Ising wheel of seven spins with a mode that reaches two spins

With Pauli matrices X, Y, Z, and no cut-off on the quanta, whose energy is the unit,
H = h + a†a + gV(a + a†), g = 0.8,
h = 0.5(X₁ + X₂ + X₃ + X₄ + X₅ + X₆ + X₇) − 0.5(Z₁Z₂ + Z₁Z₃ + Z₁Z₄ + Z₁Z₅ + Z₁Z₆ + Z₁Z₇ + Z₂Z₃ + Z₂Z₇ + Z₃Z₄ + Z₄Z₅ + Z₅Z₆ + Z₆Z₇),
V = X₃ + X₇.
Enclose the lowest energy E.

Bounds are rounded outwards (lower ones down, upper ones up). Gaps come from the printed numbers.

h has the lowest level −6.547. With |A|² = A†A, dropping |a + gV|² leaves h − 0.64V² ≥ −8.282, where
V² = 2 + 2X₃X₇.
The bound ignores the commutators
C = [h, V] = −i(Z₁Y₃ + Z₁Y₇ + Z₂Y₃ + Z₂Y₇ + Y₃Z₄ + Z₆Y₇),
D = [V, C] = 2(Z₁Z₃ + Z₁Z₇ + Z₂Z₃ + Z₂Z₇ + Z₃Z₄ + Z₆Z₇),
C†C = 6 + 4(Z₁Z₂ + Y₃Y₇) + 2(Z₁Z₄ + Z₁Z₆ + Z₂Z₄ + Z₂Z₆) + 4Z₁Z₂Y₃Y₇ + 2(Z₁Y₃Z₄Y₇ + Z₁Y₃Z₆Y₇ + Z₂Y₃Z₄Y₇ + Z₂Y₃Z₆Y₇ + Y₃Z₄Z₆Y₇).

Eigenstates have ⟨[H, Va]⟩ = ⟨(C − V)a − gV²⟩ = 0. Adding cg times this and its adjoint turns the square into |a + g(1 − c)V − gcC|², and leaves h − g²[(1 + c²)V² − c(1 − c)D + c²C†C]. Its lowest level, a lower bound on E for any c, is at least −8.060 at c = 0.05, −7.940 at 0.1, −7.930 at 0.15, −8.048 at 0.2 and −8.323 at 0.25 (near the best of eleven values tried, 80 ms in all). For c = 0.15 the operator is
h − 0.6544V² + 0.0816D − 0.0144C†C = −1.3952 + 0.5(X₁ + X₂ + X₃ + X₄ + X₅ + X₆ + X₇) − 0.5576Z₁Z₂ − 0.3368(Z₁Z₃ + Z₁Z₇ + Z₂Z₃ + Z₂Z₇ + Z₃Z₄ + Z₆Z₇) − 0.5288(Z₁Z₄ + Z₁Z₆) − 0.5(Z₁Z₅ + Z₄Z₅ + Z₅Z₆) − 0.0288(Z₂Z₄ + Z₂Z₆) − 1.3088X₃X₇ − 0.0576Y₃Y₇ − 0.0576Z₁Z₂Y₃Y₇ − 0.0288(Z₁Y₃Z₄Y₇ + Z₁Y₃Z₆Y₇ + Z₂Y₃Z₄Y₇ + Z₂Y₃Z₆Y₇ + Y₃Z₄Z₆Y₇).

The adiabatic bound works with the coordinate q = (a + a†)/2 instead. The zero-point energy of an oscillator of frequency κ gives a†a ≥ (1 − κ²)q² − (1 − κ)/2, and what is left can be minimized at each q. The lowest level of h + 1.6qV is concave in q, so it lies above its chords, and its slope is at most 3.2 in size. At q = −2, −1.75, …, 2 it is at least −9.683, −8.981, −8.311, −7.689, −7.141, −6.706, −6.437, −6.38, −6.547, −6.906, −7.403, −7.992, −8.641, −9.329, −10.043, −10.776, −11.522. With κ = 0.1 the worst piece is −5.759 − 2.856q + 0.99q² − 0.45, at q ≈ 1.442, so E ≥ −8.269. A finer and wider grid gives −8.267 at κ = 0.1, and a coherent state at q = 1.4375 gives E ≤ −7.795.

Ritz gives −7.063 with 1 quantum, −7.391 with 2, −7.720 with 4 and −7.8361 with 8. From below, E ≥ x if every 128×128 pivot Fₙ = h + n − x − (n + 1)g²VFₙ₊₁⁻¹V is positive, where a completed square shows Fₙ ≥ n/2 for large n. With that and Ritz at 25 quanta, E is in [−7.8383467, −7.8383466] (0.7 s). Relative to the shift from h's level (≈ 1.29) the gaps are 34% (square), 7.1% (commutator) and 33% (adiabatic).

uncertified means | h | V² | D | C†C
lowest level at c = 0 | −6.29 | 3.12 | 8.52 | 12.16
at c = 0.15 | −5.87 | 3.52 | 5.63 | 14.82
Ritz state, with ⟨a†a⟩ ≈ 2.0 | −5.78 | 3.54 | 5.22 | 15.71

As g varies, with the lower bounds on the left:
g | square | commutator (c) | adiabatic (κ) | E | coherent state
0.2 | −6.638 | −6.600 (0.2) | −6.715 (0.82) | [−6.585, −6.584] | −6.567
0.4 | −6.926 | −6.779 (0.2) | −6.975 (0.55) | [−6.724, −6.723] | −6.661
0.6 | −7.454 | −7.166 (0.15) | −7.430 (0.25) | [−7.075, −7.074] | −6.997
0.8 | −8.282 | −7.930 (0.15) | −8.267 (0.1) | [−7.839, −7.838] | −7.795
1.2 | −11.021 | −10.769 (0.05) | −11.186 (0.05) | [−10.708, −10.707] | −10.694
1.6 | −15.250 | −15.093 (0.05) | −15.558 (0) | [−15.062, −15.061] | −15.055